When does a Dirac level dive? Critical couplings of the softened and screened field 1/((r + 0.04)(1 + r))

In the continuum in three dimensions (ħ = c = 1, unit mass), the radial Dirac equations are G′ + κG/r = (1 + E − V)F and F′ − κF/r = (1 − E + V)G. Here V = −ζf, with f = 1/((r + 0.04)(1 + r)). For κ = −1, 1 and −2, bound the ζ at which the lowest level reaches the lower continuum, E = −1. Errors are relative to that ζ.

Bounds are rounded outwards (lower ones down, upper ones up). Errors come from the printed numbers.

At E = −1, eliminating F leaves the form ∫[(G′ + κG/r)²/(ζf) + (2 − ζf)G²] dr, which is positive until the level dives. Completing the square with any y(r) gives ζ ≥ inf L, where L = (2 + y′ − 2κy/r)/((1 + y²)f). Setting the form to zero for a trial G, with averages in G², gives ζ ≤ (1 + √(1 + PK))/P, with P = ⟨f⟩ and K = ⟨(G′/G + κ/r)²/f⟩. From a simple start, and with coefficients from convex optimization, each step adds the term that does best and can be rounded and proved in interval arithmetic, with near ties going to the shorter formula. A few of the others, picked by rank, are compared with it, using unrounded and uncertified optima. The tables give L at a few radii, the lower bound's error, and the time to round and prove it. Errors are measured from the middle of a validated node count's interval.

Take κ = −1.
1. With y = 0.9, L = (2 + 1.8/r)/(1.81f) ≥ 1.68, tightest at r ≈ 0.13.
2. Adding ln(1 + 10r) removes 93% of the error. That gain would be 97% as large with r/(0.5 + r) and 48% with r/(0.05 + r). With y = 0.15 + 0.843 ln(1 + 10r), y′ + 2y/r = 0.3/r + 1.686(ln(1 + 10r)/r + 5/(1 + 10r)) and L ≥ 2.075, tightest at r ≈ 0.048 and 0.24.
3. Adding e^(−5r) removes 76% of the error. That gain would be 78% as large with r e^(−2r) and 9.8% with r/√(0.0025 + r²). With y = −1.2 + 1.657 ln(1 + 10r) + 1.3066e^(−5r), y′ + 2y/r = −2.4/r + 3.314(ln(1 + 10r)/r + 5/(1 + 10r)) + 1.3066(2/r − 5)e^(−5r) and L ≥ 2.099, tightest at r ≈ 0.047 and 0.16.
4. Adding r/(0.0025 + r²) removes 51% of the error. That gain would be 96% as large with r/√(0.0004 + r²) and 4.8% with r/(0.1 + r). With y = −1 + 1.5418 ln(1 + 10r) + 1.05e^(−5r) + 0.0037r/(0.0025 + r²), y′ + 2y/r = −2/r + 3.0836(ln(1 + 10r)/r + 5/(1 + 10r)) + 1.05(2/r − 5)e^(−5r) + 1.48(3 + 400r²)/(1 + 400r²)² and L ≥ 2.1029, tightest at r ≈ 0.064 and 0.39.
A node count gives 2.10661 < ζ < 2.10662.
step | L(0.02) | L(0.06) | L(0.14) | L(0.31) | L(0.8) | error | time
1 | 3.11 | 1.87 | 1.68 | 1.98 | 3.55 | 20% | 20 ms
2 | 2.207 | 2.080 | 2.088 | 2.084 | 2.397 | 1.5% | 60 ms
3 | 2.1705 | 2.1006 | 2.0995 | 2.1047 | 2.1122 | 0.36% | 0.2 s
4 | 2.1067 | 2.1030 | 2.1049 | 2.1033 | 2.1386 | 0.18% | 0.2 s
G = r e^(−8.5r) has P ≈ 5.07982 and K = ⟨8.5²/f⟩ = 19.15, so ζ ≤ 2.149 (2.0%). G = r^(3/2) e^(−9.3√r) has P ≈ 4.84217 and K = ⟨(0.5/r − 4.65/√r)²/f⟩ ≈ 17.3788, so ζ ≤ 2.1123 (0.27%).

Take κ = 1.
1. With y = −0.9, L = (2 + 1.8/r)/(1.81f) ≥ 1.68, tightest at r ≈ 0.13.
2. Adding 1/√r removes 89% of the error. That gain would be 94% as large with 1/(0.05 + r). With y = 0.6 − 0.51/√r, y′ − 2y/r = −1.2/r + 1.275/r^(3/2) and L ≥ 2.273, tightest at r ≈ 0.046 and 0.24.
3. Adding r e^(−5r) removes 72% of the error. That gain would be 90% as large with r/(0.04 + r²). With y = 0.96 − 0.559/√r − 2.7r e^(−5r), y′ − 2y/r = −1.92/r + 1.3975/r^(3/2) + 2.7(1 + 5r)e^(−5r) and L ≥ 2.324, tightest at r ≈ 0.043 and 0.17.
A node count gives 2.34428 < ζ < 2.34429.
step | L(0.02) | L(0.051) | L(0.12) | L(0.26) | L(0.7) | error | time
1 | 3.11 | 1.97 | 1.68 | 1.86 | 3.18 | 28% | 10 ms
2 | 2.395 | 2.274 | 2.307 | 2.281 | 3.098 | 3.0% | 60 ms
3 | 2.405 | 2.326 | 2.330 | 2.338 | 2.397 | 0.87% | 0.1 s
G = r² e^(−11r) has P ≈ 3.65498 and K = ⟨(3/r − 11)²/f⟩ = 17.78, so ζ ≤ 2.50 (6.6%). G = r³ e^(−16r^(1/3)) has P ≈ 3.09635 and K = ⟨(4/r − 16/(3r^(2/3)))²/f⟩ ≈ 12.4108, so ζ ≤ 2.3509 (0.28%).

Take κ = −2.
1. With y = 0.9, L = (2 + 3.6/r)/(1.81f) ≥ 3.13, tightest at r ≈ 0.15.
2. Adding ln(1 + 10r) removes 94% of the error. That gain would be 99% as large with r/(0.5 + r). With y = 0.15 + 0.818 ln(1 + 10r), y′ + 4y/r = 0.6/r + 3.272 ln(1 + 10r)/r + 8.18/(1 + 10r) and L ≥ 3.522, tightest at r ≈ 0.059 and 0.23.
3. Adding e^(−5r) removes 86% of the error. That gain would be 78% as large with r e^(−2r). With y = −1 + 1.504 ln(1 + 10r) + 1.1214e^(−5r), y′ + 4y/r = −4/r + 3.008(2 ln(1 + 10r)/r + 5/(1 + 10r)) + 1.1214(4/r − 5)e^(−5r) and L ≥ 3.5423, tightest at r ≈ 0.070 and 0.18.
A node count gives 3.54549 < ζ < 3.54550.
step | L(0.04) | L(0.083) | L(0.16) | L(0.29) | L(0.6) | error | time
1 | 4.23 | 3.34 | 3.14 | 3.39 | 4.53 | 12% | 10 ms
2 | 3.549 | 3.532 | 3.532 | 3.529 | 3.752 | 0.66% | 60 ms
3 | 3.5658 | 3.5429 | 3.5425 | 3.5438 | 3.5487 | 0.090% | 0.2 s
G = r² e^(−14r) has P ≈ 4.55405 and K = ⟨14²/f⟩ = 51.74, so ζ ≤ 3.598 (1.5%). G = r⁴ e^(−24r^(1/3)) has P ≈ 4.51542 and K = ⟨(2/r − 8/r^(2/3))²/f⟩ ≈ 49.7684, so ζ ≤ 3.5488 (0.093%).

The local and trial bounds alone prove that κ = −1 dives before κ = 1, and prove that κ = 1 dives before κ = −2.